Lowest level of a quantum-well structure with 200 meV barriers

In this cross-section the outer rectangles reach to infinity. The inner columns are 3, 5 and 6 nm wide, and the inner rows, from the top, 6 and 3 nm high.

  1    2    3    4    5
  6   [7]  [8]  [9] [10]
 11  [12]  13  [14]  15
 16  [17]  18   19   20

Brackets mark the well material, with V = 0 and effective mass m = 0.1. Elsewhere V = 200 meV and m = 0.1. Bound the lowest level E of −∇·c∇ + V in the plane, where c = (38.1/m) meV·nm², and its binding energy below the continuum of the quantum wells. Then bound the probabilities of some well-occupied rectangles.

Bounds, including those on the binding energy and probabilities, are rounded outwards (lower ones down, upper ones up). Gaps, binding energies and the probabilities' ranges come from the printed bounds.

In meV and nm, c = 381.0 throughout. Motion along any one column or row costs at least that line's one-dimensional lowest level ε.

line | well widths | ε ≥
column 1, 6, 11, 16 | no well | 200
column 2, 7, 12, 17 | unbounded | 0
column 3, 8, 13, 18 | 6 nm | 47.6
column 4, 9, 14, 19 | 9 nm | 26.8
column 5, 10, 15, 20 | 6 nm | 47.6
row 1, 2, 3, 4, 5 | no well | 200
row 6, 7, 8, 9, 10 | unbounded | 0
row 11, 12, 13, 14, 15 | 3 nm and 6 nm | 47.6
row 16, 17, 18, 19, 20 | 3 nm | 101.9

The outermost lines put the continuum's edge between 47.6462 and 47.6463. With ε as the potential along the other axis, and c throughout, the adiabatic bound is E ≥ 40.4 by columns and 34.6 by rows. Hard walls around a 6 nm strip give E ≤ 381.0×π²/36 ≤ 104.5, too high to show binding.

Hersch's method gives each shared border its own number p, and adds p∫ψ² over that border to the energy on one side and −p∫ψ² on the other, which changes nothing in total. Each rectangle then separates into intervals with these Robin coefficients at their ends (c∂ψ/∂n + pψ = 0), and E is at least the lowest rectangle's level. The table gives each interval's two coefficients and its ground state, with rounded constants and coordinates measured within the rectangle, and adds up the exact levels, each rounded down.

rectangle | x ends: ground state | y ends: ground state | level ≥
1 | (open, −182): exp(0.478x) | (−162, open): exp(−0.425y) | 200 − 87.0 − 68.9 = 44.1
2 | (182, −94): sinh(0.183x + 0.40) | (−234, open): exp(−0.614y) | 200 − 12.7 − 143.8 = 43.5
3 | (94, −20): sin(0.139x + 0.51) | (−250, open): exp(−0.656y) | 200 + 7.3 − 164.1 = 43.2
4 | (20, 24): cos(0.135x − 0.37) | (−248, open): exp(−0.651y) | 200 + 6.9 − 161.5 = 45.4
5 | (−24, open): exp(−0.0630x) | (−242, open): exp(−0.635y) | 200 − 1.6 − 153.8 = 44.6
6 | (open, −262): exp(0.688x) | (54, 162): sin(0.256(6−y) + 0.54) | 200 − 180.2 + 24.9 = 44.7
7 | (262, −76): sin(0.131x + 0.19) | (112, 234): sin(0.310(6−y) + 0.47) | 6.5 + 36.6 = 43.1
8 | (76, −42): sinh(0.0601x + 0.31) | (184, 250): sin(0.341(6−y) + 0.48) | −1.4 + 44.3 = 42.9
9 | (42, 34): cos(0.174x − 0.57) | (70, 248): sin(0.287(6−y) + 0.42) | 11.4 + 31.4 = 42.8
10 | (−34, open): exp(−0.0892x) | (216, 242): sin(0.348(6−y) + 0.50) | −3.1 + 46.1 = 43.0
11 | (open, −246): exp(0.646x) | (118, −54): sin(0.102y + 0.32) | 200 − 158.9 + 3.9 = 45.0
12 | (246, 62): cos(0.441x − 0.97) | (128, −112): sinh(0.285y + 1.3) | 74.2 − 31.1 = 43.1
13 | (−62, −150): cosh(0.421x − 0.41) | (174, −184): cosh(0.485y + 1.8) | 200 − 67.6 − 89.5 = 42.9
14 | (150, 112): cos(0.289x − 0.94) | (270, −70): sin(0.171y + 0.24) | 31.7 + 11.1 = 42.8
15 | (−112, open): exp(−0.294x) | (202, −216): cosh(0.568y + 1.7) | 200 − 33.0 − 123.1 = 43.9
16 | (open, −214): exp(0.562x) | (open, −118): exp(0.310y) | 200 − 120.2 − 36.6 = 43.2
17 | (214, 114): cos(0.476x − 0.87) | (open, −128): exp(0.336y) | 86.3 − 43.1 = 43.2
18 | (−114, −154): cosh(0.451x − 0.80) | (open, −174): exp(0.457y) | 200 − 77.5 − 79.5 = 43.0
19 | (154, 138): cos(0.301x − 0.93) | (open, −270): exp(0.709y) | 200 + 34.5 − 191.4 = 43.1
20 | (−138, open): exp(−0.362x) | (open, −202): exp(0.530y) | 200 − 50.0 − 107.1 = 42.9

Hence E ≥ 42.8, set by rectangles 9 and 14. Subdividing tightens this. Each row below uses the optimal p on its grid for the lower bound, and Rayleigh–Ritz with piecewise biquadratic functions for the upper one. Those end in exponential tails.

parts per inner side | per open side | numbers p | lower | upper | gap/binding | time
1 | 1 | 31 | 43.08 | 44.67 | 41% | 9 ms
2 | 2 | 142 | 43.50 | 43.88 | 9.8% | 30 ms
4 | 4 | 604 | 43.687 | 43.777 | 2.3% | 70 ms
8 | 8 | 2488 | 43.744 | 43.767 | 0.59% | 0.3 s
16 | 17 | 10676 | 43.7600 | 43.7655 | 0.14% | 1.9 s

It binds by 3.8807 to 3.8863 meV (the table divides by the first), where the adiabatic bound allows 7.3 and the certificate 4.9.

Add a potential ±v where the ground state has probability P. As a trial state it gives E(±v) ≤ E ± vP, so with E ≤ 43.7655, Hersch's lower bounds on E(+v) and E(−v) confine P.

place | v | E(+v) ≥ | E(−v) ≥ | proved range of P | best trial state
9 | 1 | 44.1348 | 43.3442 | 36.9% to 42.2% | 39.5%
10 | 1 | 44.0218 | 43.4430 | 25.6% to 32.3% | 28.9%
8 | 2 | 44.0189 | 43.4469 | 12.6% to 16.0% | 14.3%
14 | 5 | 44.1490 | 43.3061 | 7.6% to 9.2% | 8.4%
the barrier | 5 | 44.0760 | 43.4034 | 6.2% to 7.3% | 6.7%